Is there a gap in a qubit chain with the moves 0001 ↔ 0100, 0010 ↔ 1000 and 0011 ↔ 0101 ↔ 1010?

Each site of an infinite chain has the states |0⟩, |1⟩, and H = Σhᵢ, where hᵢ acts on 4 consecutive sites as P₁ + P₂ + P₃ + 2P₄, with orthogonal projectors on
P₁: 3|0001⟩ + |0100⟩
P₂: 2|0010⟩ − |1000⟩
P₃: |0011⟩ − 2|0101⟩ + 2|1010⟩
P₄: |1011⟩
Bound Δ, the infimum of the positive spectrum over all finite defects and domain walls between zero-energy states.

All bounds are rounded outwards (lower ones down, upper ones up). The percentage width comes from the printed bounds, as does the percentage after “at least”, which is rounded down.

The moves conserve the count N(1). Up to period 3, the repeating patterns on which no term acts are 0 and 1.

Upper bounds. H maps a finite defect in such patterns only to other shapes and positions of it, and any positive level among these is at least Δ (z is the Bloch phase per step, tried at ±1). A search of hundreds of defects for low levels gave these examples:
- …000 1 000… only hops, in steps of 2. On it 10H = 20 − z − z⁻¹. At z = 1 this is 9/5.
- …111 00 111… and …111 010 111… form a closed class, which travels in steps of 1. On it 9H = [[1,−2+2z⁻¹], [−2+2z,26−4z−4z⁻¹]]. At z = −1 the lowest level is (35 − √1153)/18 ≤ 0.05801.
- …111 000… reaches more than 1000 shapes. Keeping 3, 10, 40, 200, 1000 of them, always adding the narrowest neighbour (widths up to 5, 6, 7, 9, 12), and minimizing ⟨H²⟩/⟨H⟩, which ignores zero modes, gives Δ ≤ 0.0483, 0.0475, 0.0474, 0.0473, 0.0473.

On 5 sites, h₁+h₂ splits the strings on which it acts into connected classes. Those with the lowest nonzero levels are:
00001 00100 10000: [[9,3,0], [3,9,−4], [0,−4,2]]/10, characteristic polynomial x(25x² − 50x + 23), eigenvalues 0, (5 − √2)/5, (5 + √2)/5
00010 01000: [[17,−1], [−1,3]]/10, characteristic polynomial 2x² − 4x + 1, eigenvalues (2 − √2)/2, (2 + √2)/2
00011 00101 00110 01001 01010 10001 10100: [[91,−20,0,27,20,0,0], [−20,112,0,0,−40,−36,0], [0,0,10,0,−20,0,20], [27,0,0,9,0,0,0], [20,−40,−20,0,80,0,−40], [0,−36,0,0,0,99,27], [0,0,20,0,−40,27,49]]/90, eigenvalues 0 (×2), 0.160, 0.586, 1, 1.41, …
00111 01011 10011 10101 11010: [[1,−2,0,2,0], [−2,22,0,−4,0], [0,0,1,−2,2], [2,−4,−2,8,−4], [0,0,2,−4,4]]/9, characteristic polynomial x²(81x³ − 324x² + 317x − 58), eigenvalues 0 (×2), 0.237, 1.16, 2.60

On 7 sites, h₁+h₂+h₃+h₄ has these classes:
0000001 0000100 0010000 1000000: [[9,3,0,0], [3,18,−1,0], [0,−1,11,−4], [0,0,−4,2]]/10, characteristic polynomial 100x⁴ − 400x³ + 509x² − 214x + 9, eigenvalues 0.0472, 0.808, 1.24, 1.90
0000010 0001000 0100000: [[17,−1,0], [−1,20,−1], [0,−1,3]]/10, characteristic polynomial 100x³ − 400x² + 449x − 100, eigenvalues 0.294, 1.67, 2.04
the 21 strings connected to 0000011: eigenvalues 0.00557, 0.0471, 0.110, 0.383, …
the 33 strings connected to 0000111: eigenvalues 0.0000336, 0.00296, 0.0214, 0.0373, …
the 27 strings connected to 0001111: eigenvalues 0 (×2), 0.00252, 0.00533, 0.0376, 0.0532, …
the 9 strings connected to 0011111: eigenvalues 0 (×2), 0.0655, 0.0894, 0.247, 1.18, …
0110010 0111000 (and 1 more with this spectrum): [[4,−2], [−2,1]]/5, eigenvalues 0, 1
0110110 (and 14 more with this spectrum): 2
1011011: 4

Lower bounds. Let εₘ be the least nonzero level of m consecutive terms with open ends. Terms more than 3 apart commute, so their products are ≥ 0, and ‖h‖ ≤ 2. Squaring the block and adding its translates, as Knabe did, then gives Δ ≥ (mεₘ − 3² × 2)/(m − 3), which no length below makes positive. More flexibly, a semidefinite program makes Σᵢⱼhᵢhⱼ/(m − |i − j|) − γΣhᵢ/m + Y⊗1 − 1⊗Y ≥ 0 on the block, where Y acts on the excited states of m − 1 terms, within each class of strings that they connect. Over all translates Y cancels and only distant products are missing, so H² ≥ γH and Δ ≥ γ.
m | largest matrix | εₘ ≥ | in the class of | unknowns in Y | γ | seconds
4 | 33 | 0.00003 | 0000111 | 247 | fails (≈ −0.96) | 0.1
5 | 65 | 0.00003 | 00001111 | 1179 | fails (≈ −0.099) | 1
6 | 126 | 0.00003 | 000011111 | 5065 | 0.0386 | 26
7 | 250 | 0.00003 | 0000111111 | – | not run | 0.1

What mattered at m = 6. Each version of that inequality is limited by a worst block state (uncertified), whose products at distance 0, 1, … add up to about the best γ, in units of its energy. With Y = 0 it has 5, 3, 23, 30, 11, 28% of its energy on successive terms, whereas Y forces equal shares.
version | % of its energy in the leading parts of h | products by distance | γ
Y = 0 | P₃: 48, P₄: 37, P₂: 13, P₁: 2 | 1.367, −0.320, −0.828, −0.944, 0.005, 0.005 | none
no products beyond distance 3 | P₃: 64, P₄: 16, P₂: 14, P₁: 6 | 1.159, −0.603, −0.051, −0.663 | none
full | P₃: 73, P₄: 13, P₂: 9, P₁: 5 | 1.1340, −0.5718, −0.2025, −0.4341, 0.0956, 0.0175 | 0.0386

So 0.0386 ≤ Δ ≤ 0.0473, a width of 18% of the upper bound. The level ε₇ ≤ 0.00004, with ≈0, ≈0, <1, 2, 37, 12, 49% of its energy on successive terms, lies at least 99% below Δ: the ends put it inside the bulk gap.